Weighted clusters for a compass-type model on a partly bond-decorated lonsdaleite lattice, K = (−0.6, −1)

Spins 1/2 with Pauli matrices σ = (X, Y, Z) sit on the infinite lonsdaleite lattice with an extra site on each bond of one kind. Its 3D cell has ten sites (A1 to A4, B1 to B6), and B3(−1,0,0) is B3 shifted by (−1,0,0) cells. Each cell's 14 bonds form two symmetry classes:
class 1, K₁ = −0.6: x-bonds A1–B1, A1–B2, A1–B3(−1,0,0), A4–B4(0,−1,0), A4–B5, A4–B6(1,0,0); y-bonds A2–B1(0,−1,0), A2–B2, A2–B3, A3–B4, A3–B5, A3–B6 (making sheets)
class 2, K₂ = −1: z-bonds A1–A3, A2–A4(0,0,−1) (original bonds, making dimers)
H = Σ K σᵞᵢσᵞⱼ counts each bond once. Here γ is the bond's own axis. Bound the ground-state energy per site, e.

Bounds are rounded outwards (lower ones down, upper ones up). Gaps and percentages come from the printed numbers.

Let k₁, k₂ be the means of ⟨σᵞσᵞ⟩ over each class. Then e = −0.72 k₁ − 0.2 k₂. A symmetry that permutes the bonds' axes permutes X, Y and Z with them, by a rotation that includes time reversal if the permutation is odd. A site's half of its bonds splits by axis into anticommuting sums, with norms (0.9, 0.5) at A1 and (0.3, 0.3) at B1. Their squares add, so e ≥ −(2/5)√(0.9² + 0.5²) − (3/5)√(0.3² + 0.3²) ≥ −0.6664.

Any state bounds e from above. These repeat a unit along the given cell vectors, perhaps with commuting or disjoint gates on top, so that interval arithmetic can evaluate them on the infinite lattice.
optimized unit | repeated by | e ≤
ten unentangled spins | (1,0,0) (0,1,0) (0,0,1) | −0.5091
ten spins with 14 commuting gates exp(−iθSᶻSᶻ), one a bond, in local axes | (1,0,0) (0,1,0) (0,0,1) | −0.5469
one 10-site cluster | (1,0,0) (0,1,0) (0,0,1) | −0.5509
two 10-site clusters joined by four 4-site and two 2-site gates | (1,0,0) (0,1,0) (0,0,2) | −0.5605

For Anderson's cluster bound, spread one cell's total couplings, −7.2 for k₁ and −2 for k₂, over the matching terms in a cluster, to make an operator W. Averaged over its symmetry copies, ⟨W⟩ = 10e in the ground state, so e ≥ λ/10 for its lowest eigenvalue λ. The weights can be tuned, and other terms added with weights that cancel over equivalent places, since neither changes that average. These are six of 46 clusters tried with tuned weights, each the best trade-off of bound and simplicity in its size range, except III, picked as a weaker contrast:
I, B1 with its two neighbours and two further sites: B1, A1, A2(0,1,0), A3, A4(0,1,−1)
II, A1 with its four neighbours and two further sites: A1, B1, A3, B2, B3(−1,0,0), A2, A2(−1,0,0)
III, a class-2 bond with its six neighbours: A1, A3, B1, B2, B4, B5, B6, B3(−1,0,0)
IV, A1 with its four neighbours and four further sites: A1, B1, A3, B2, B3(−1,0,0), A2(0,1,0), B4, A2, A2(−1,0,0)
V, a class-1 bond with its four neighbours and five further sites: A1, B1, A2(0,1,0), A3, B4, A4(0,1,−1), B2, B3(−1,0,0), A4(0,1,0), A2, A2(−1,0,0)
VI, A1 with its four neighbours and seven further sites: A1, B1, A3, B2, B3(−1,0,0), A2(0,1,0), B4, A2, A2(−1,0,0), B5, B6, A4(0,1,0)

The table has certified lower bounds on e, with the number of free weights in brackets. The gap is from a row's best bound to the best trial state's energy, relative to that energy's magnitude, 0.5605.
cluster | sites | bonds by class | equal weights | tuned weights | added pair terms | added four-site terms | gap | seconds
I | 5 | 2+2 | −0.6189 | none free | −0.6189 (1) | none free | 10% | <0.1
II | 7 | 5+1 | −0.6167 | −0.6034 (2) | −0.6025 (17) | −0.6025 (131) | 7.5% | 0.6
III | 8 | 6+1 | −0.7473 | none free | none free | none free | 33% | 0.2
IV | 9 | 7+1 | −0.6094 | −0.5941 (4) | −0.5941 (40) | not run | 6.0% | 0.6
V | 11 | 8+2 | −0.6160 | −0.5899 (6) | −0.5899 (68) | not run | 5.2% | 4
VI | 12 | 10+1 | −0.6110 | −0.5882 (6) | not run | not run | 4.9% | 2
On VI, tuned weights close 45% of the gap from −0.6110. The 7 sites of II beat the 8 of III by 0.1448.

Number the sites of VI from 1 to 12. Each row's terms share its weight evenly.
for | terms | equal weight | mean in a ground state of that W | tuned weight
k₁ | 1–2 | −0.72 | 0.543 | −1.1
k₁ | 1–4, 1–5 | −1.44 | 0.543 | −2.2
k₁ | 2–6 | −0.72 | 0.787 | −0.6
k₁ | 3–7 | −0.72 | 0.543 | −1.1
k₁ | 3–10, 3–11 | −1.44 | 0.808 | −0.2
k₁ | 4–8, 5–9 | −1.44 | 0.787 | −1.3
k₁ | 7–12 | −0.72 | 0.787 | −0.7
k₂ | 1–3 | −2 | 0.557 | −2
Equal weights let k₁ be 0.543 on 3–7 but 0.808 on the equivalent 3–10. Tuning gives these two terms the weights −1.1 and −0.10, and both means become 0.665 in a mixture of the tuned W's lowest states. With these rounded weights, interval Cholesky factorization proves W ≥ −5.8824, so e ≥ −0.5883. The table's −0.5882 comes from a separate certificate, with the weights tuned to seven decimals.

The best lower bound is the table's entry for VI with tuned weights, whose certificate isn't printed. So −0.5882 ≤ e ≤ −0.5605, which is 0.0514 to 0.0791 below the unentangled state's −0.5091. Diagonalizing 10 sites with periods (1,0,0) (0,1,0) (0,0,1) gives an uncertified −0.5703.
uncertified mean | optimum of cluster VI | best trial state | difference × coefficient in e
k₁ | 0.6652 | 0.6604 | 0.0035
k₂ | 0.5460 | 0.4252 | 0.0242
The last column adds up to 0.0277, which is cluster VI's gap.

Retuning cluster V, without added terms, at other values of K₁ gives these bounds, beside its uncertified means:
K₁ | e ≥ | k₁ | k₂
−1.2 | −1.0840 | 0.70 | 0.41
−1 | −0.9176 | 0.69 | 0.44
−0.8 | −0.7525 | 0.68 | 0.48
−0.4 | −0.4323 | 0.64 | 0.63
−0.2 | −0.2877 | 0.55 | 0.78
0.2 | −0.2877 | −0.55 | 0.78
Used as a trial state at another K₁, the original ground state has energy e + (1.2 k₁)(K₁ + 0.6), which can't be below that row's bound. Since e ≤ −0.5605, K₁ = −0.2 gives k₁ ≥ (−0.2877 + 0.5605)/0.48 ≥ 0.568 and K₁ = −1.2 gives k₁ ≤ (−1.0840 + 0.5605)/(−0.72) ≤ 0.728.